Ground-space overlaps and the gap of a spin-1 chain with a polarized valence bond

On an infinite chain with the spin-1 states |+⟩, |0⟩, |−⟩, Ω has amplitudes ⋯A(s₁)A(s₂)⋯, where
A(+) = [[0,10], [0,0]]
A(0) = [[1,0], [0,3]]
A(−) = [[0,0], [−1,0]]
In H = Σhᵢ, each h projects 2 adjacent sites on the kernel of their density matrix in Ω. Bound the bulk gap Δ.

All bounds are rounded outwards (lower ones down, upper ones up). Percentages come from the printed bounds.

The entries of A(s₁)A(s₂) give the 2-site states that occur in Ω:
(1,1): −10|+−⟩ + |00⟩
(1,2): 30|+0⟩ + 10|0+⟩
(2,1): −3|0−⟩ − |−0⟩
(2,2): 9|00⟩ − 10|−+⟩
They span 4 of 9 dimensions. Products of length 2 span all 2×2 matrices and 3 sites have exactly 4 zero-energy states. So on any longer stretch those differ only by their end indices, and Ω is the infinite chain's only one.

Lower bounds. Let εₘ be the least nonzero level of m consecutive terms with open ends. Terms more than 1 apart commute, so their products are ≥ 0, and ‖h‖ ≤ 1. Squaring the block and adding its translates, as Knabe did, then gives Δ ≥ (mεₘ − 1)/(m − 1). Gosset and Mozgunov's weights j(m + 1 − j) on the terms give (28/27)(ε₆ − 3/28) at m = 6. A semidefinite program also finds a γ for which H² − γH splits into positive m-term pieces and positive distant products, so Δ ≥ γ.
m | largest matrix | εₘ ≥ | Knabe | Gosset–Mozgunov | unknowns in the program | γ | seconds
2 | 7 | 0.5383 | 0.0766 | 0.0766 | 5 | 0.119 | 0.03
3 | 19 | 0.4578 | 0.1867 | 0.219 | 59 | 0.311 | 0.07
4 | 51 | 0.4156 | 0.2208 | 0.256 | 525 | 0.32795 | 0.3
5 | 141 | 0.3919 | 0.239 | 0.272 | 4407 | 0.328041 | 18
6 | 393 | 0.3764 | 0.251 | 0.279 | – | not run | 0.4

The transfer map E(X) = ΣA(s)XA(s)ᵀ is [[1,100], [1,9]] on X₁₁,X₂₂ and 3 on X₁₂ (likewise transposed). From (x − 3)²(x² − 10x − 91) = 0 its top eigenvalue is λ = 5 + 2√29, with left eigenvector L = diag(1, 14.77) and right R = diag(1, 0.1477). The next in modulus is −5.77, so the correlation length is 0.995.

Inner products of n-site ground states are entries of Eⁿ, here block by block:
E²: [[101,1000], [10,181]]; 9
E³: [[1101,19100], [191,2629]]; 27
They fix δ = ‖G_XY G_YZ − G_XYZ‖, where G projects on the zero-energy states of adjacent stretches X, Y, Z. Following Fannes, Nachtergaele and Werner, cover the chain by blocks XY of m terms, s = |X| = |Z| sites apart. Each is at least εₘ(1 − G), and those projectors add up to an operator with gap at least 1 − 2δ. Averaging over the s placements gives Δ ≥ (s/m)εₘ(1 − 2δ):
2+1+2 sites: δ ≤ 0.439, Δ ≥ (2/2)·0.5383·0.122 ≥ 0.0656
2+2+2 sites: δ ≤ 0.147, Δ ≥ (2/3)·0.4578·0.706 ≥ 0.215
3+2+3 sites: δ ≤ 0.137, Δ ≥ (3/4)·0.4156·0.726 ≥ 0.226
3+3+3 sites: δ ≤ 0.0503, Δ ≥ (3/5)·0.3919·0.8994 ≥ 0.211
4+3+4 sites: δ ≤ 0.0501, Δ ≥ (4/6)·0.3764·0.8998 ≥ 0.225
Nachtergaele's martingale method instead sorts an excitation by the leftmost site Z at which it leaves the ground space. If YZ has n sites and m terms, X is infinite and δ√n < 1, then Δ ≥ εₘ(1 − δ√n)²/m:
∞+2+1 sites: δ ≤ 0.142, δ√3 ≤ 0.246, Δ ≥ 0.5383·0.754²/2 ≥ 0.153
∞+3+1 sites: δ ≤ 0.0526, δ√4 ≤ 0.106, Δ ≥ 0.4578·0.894²/3 ≥ 0.121
∞+4+1 sites: δ ≤ 0.0191, δ√5 ≤ 0.043, Δ ≥ 0.4156·0.957²/4 ≥ 0.0951
∞+5+1 sites: δ ≤ 0.007, δ√6 ≤ 0.018, Δ ≥ 0.3919·0.982²/5 ≥ 0.0755
∞+6+1 sites: δ ≤ 0.00256, δ√7 ≤ 0.007, Δ ≥ 0.3764·0.993²/6 ≥ 0.0618

One site has density matrix [[0.294,0,0], [0,0.411,0], [0,0,0.294]], whose diagonal entries add up to 1 before rounding. A single mode Σₓe^(ikx)(Oₓ − ⟨O⟩)Ω is orthogonal to Ω, so Δ is at most its energy f/S, where f and S are the Fourier sums over all x of ⟨O₀†HOₓ⟩ and of the connected Cₓ = ⟨O₀†Oₓ⟩. Cₓ and S come from unrounded values. Leaving out each O that repeats a bound:
O | ⟨O⟩ | C₀, C₁, C₂ | f | k | S | Δ ≤
Sᶻ | 0 | 0.589, −0.402, 0.147 | 0.3140 − 0.3140 cos k | π | 1.857 | 0.339
|+⟩⟨+| | 0.294 | 0.208, −0.0867, 0.0317 | 0.157 − 0.0336 cos k | π | 0.481 | 0.397
|+⟩⟨0| | 0 | 0.411, 0.0560, 0.0107 | 0.4205 − 0.01722 cos k | 0 | 0.5496 | 0.734
|+⟩⟨−| | 0 | 0.294, 0, 0 | 0.555 − 0.0336 cos k | 0 | 0.294 | 1.78
|0⟩⟨+| | 0 | 0.294, 0.0560, 0.0107 | 0.3633 + 0.06154 cos k | 0 | 0.4327 | 0.982
|0⟩⟨0| | 0.411 | 0.242, 0.0555, −0.0203 | 0.314 + 0.180 cos k | 2π/3 | 0.223 | 1.01
Optimizing a plane wave of one tensor that replaces the A's on 1, 2, 3, 4, 5 sites (8, 24, 72, 216, 648 parameters, 3 s) gives Δ ≤ 0.339, 0.328138, 0.328081, 0.328078, 0.328078 at k = π.

So 0.328041 ≤ Δ ≤ 0.328078, a width of 0.011% of the upper bound. Overlapping blocks reach 69% of the upper bound, and the martingale method 47%.